A ring of 25 squares around 1/10 of a flux quantum

· A B C · · ·
· D E F G H ·
I J ○ K L M N
O P ○ ○ ○ Q R
S T U V W X Y

A flux f = 1/10 threads the hole ○, and the lettered unit squares are field-free, with Neumann walls. Bound the lowest eigenvalue λ₁ of the continuum magnetic Laplacian.

Bounds, including those on the difference between two levels, are rounded outwards (lower ones down, upper ones up). Gaps and that difference come from the printed bounds.

For an upper bound, let ψ have constant modulus, and let its phase change only across the strips from the hole to the outside: U, V and W of length 1; BE, GL, IJ, OP and QR of length 2; CFK of length 3; KLMN of length 4. They cross at right angles in K and L, and add like resistors, to Σ1/length = 73/12, so λ₁ ≤ (π/5)²/(25×73/12) ≤ 0.00260.

From below, split ψ into its means on the squares and a remainder, which costs at least π². That gives 1/λ₁ ≤ 1/a + 1/π², where a is the lowest level of the squares' graph Laplacian, with the phase π/5 on TU. Less 0.00151, that matrix has these Gaussian pivots:

square | neighbours | diagonal | pivot
A | B D | 1.99849 | 1.998
B | A C E | 2.99849 | 2.498
C | B F | 1.99849 | 1.598
D | A E J | 2.99849 | 2.373
E | B D F | 2.99849 | 1.839
F | C E G K | 3.99849 | 2.424
G | F H L | 2.99849 | 2.586
H | G M | 1.99849 | 1.612
I | J O | 1.99849 | 1.998
J | D I P | 2.99849 | 1.834
K | F L | 1.99849 | 1.480
L | G K M | 2.99849 | 1.529
M | H L N Q | 3.99849 | 2.219
N | M R | 1.99849 | 1.548
O | I P S | 2.99849 | 2.353
P | J O T | 2.99849 | 1.709
Q | M R X | 2.99849 | 2.408
R | N Q Y | 2.99849 | 1.653
S | O T | 1.99849 | 1.394
T | P S U | 2.99849 | 1.150
U | T V | 1.99849 | 1.129
V | U W | 1.99849 | 1.112
W | V X | 1.99849 | 1.100
X | Q W Y | 2.99849 | 1.385
Y | R X | 1.99849 | 0.00013

All 25 are positive, so a > 0.00151 and λ₁ ≥ 0.00150. On Crouzeix–Raviart triangles of diameter h:

h | edges | Liu's bound | linear Ritz | gap/Ritz | time
1 | 167 | 0.00161 | 0.00193 | 17% | 40 ms
1/2 | 634 | 0.00170 | 0.00183 | 7.1% | 60 ms
1/4 | 2468 | 0.001737 | 0.001787 | 2.8% | 0.1 s
1/8 | 9736 | 0.001751 | 0.001772 | 1.2% | 0.5 s

Given Liu's bound on a higher level, Lehmann–Goerisch with quartic elements encloses two.

f | graph bound | given | λ₁ | λ₂ | strips' bound
1/10 | 0.00150 | λ₃ ≥ 0.231 | 0.001761 to 0.001762 | 0.1364 to 0.1365 | 12π²/45625 ≤ 0.00260
1/5 | 0.00600 | λ₃ ≥ 0.259 | 0.006984 to 0.006985 | 0.1140 to 0.1141 | 48π²/45625 ≤ 0.0104
3/10 | 0.0132 | λ₃ ≥ 0.289 | 0.01540 to 0.01542 | 0.09096 to 0.09097 | 108π²/45625 ≤ 0.0234
2/5 | 0.0226 | λ₃ ≥ 0.314 | 0.02604 to 0.02605 | 0.07103 to 0.07104 | 192π²/45625 ≤ 0.0416
9/20 | 0.0271 | λ₃ ≥ 0.322 | 0.03091 to 0.03092 | 0.06379 to 0.06380 | 243π²/45625 ≤ 0.0526
1/2 | 0.0292 | λ₃ ≥ 0.325 | 0.03312 to 0.03313 | 0.06078 to 0.06080 | 12π²/1825 ≤ 0.0649

At f = 1/2 they avoid crossing by 0.0276 to 0.0277, and the lower quartic state has these probabilities, in percent and uncertified:

  · 5.7 6.0 6.3   ·   ·   ·
  · 5.0 5.7 6.2 6.1 5.8   ·
3.2 3.6   ○ 6.2 5.8 5.2 4.9
2.5 2.3   ○   ○   ○ 4.0 4.2
2.0 1.4 0.3 0.1 1.1 2.8 3.6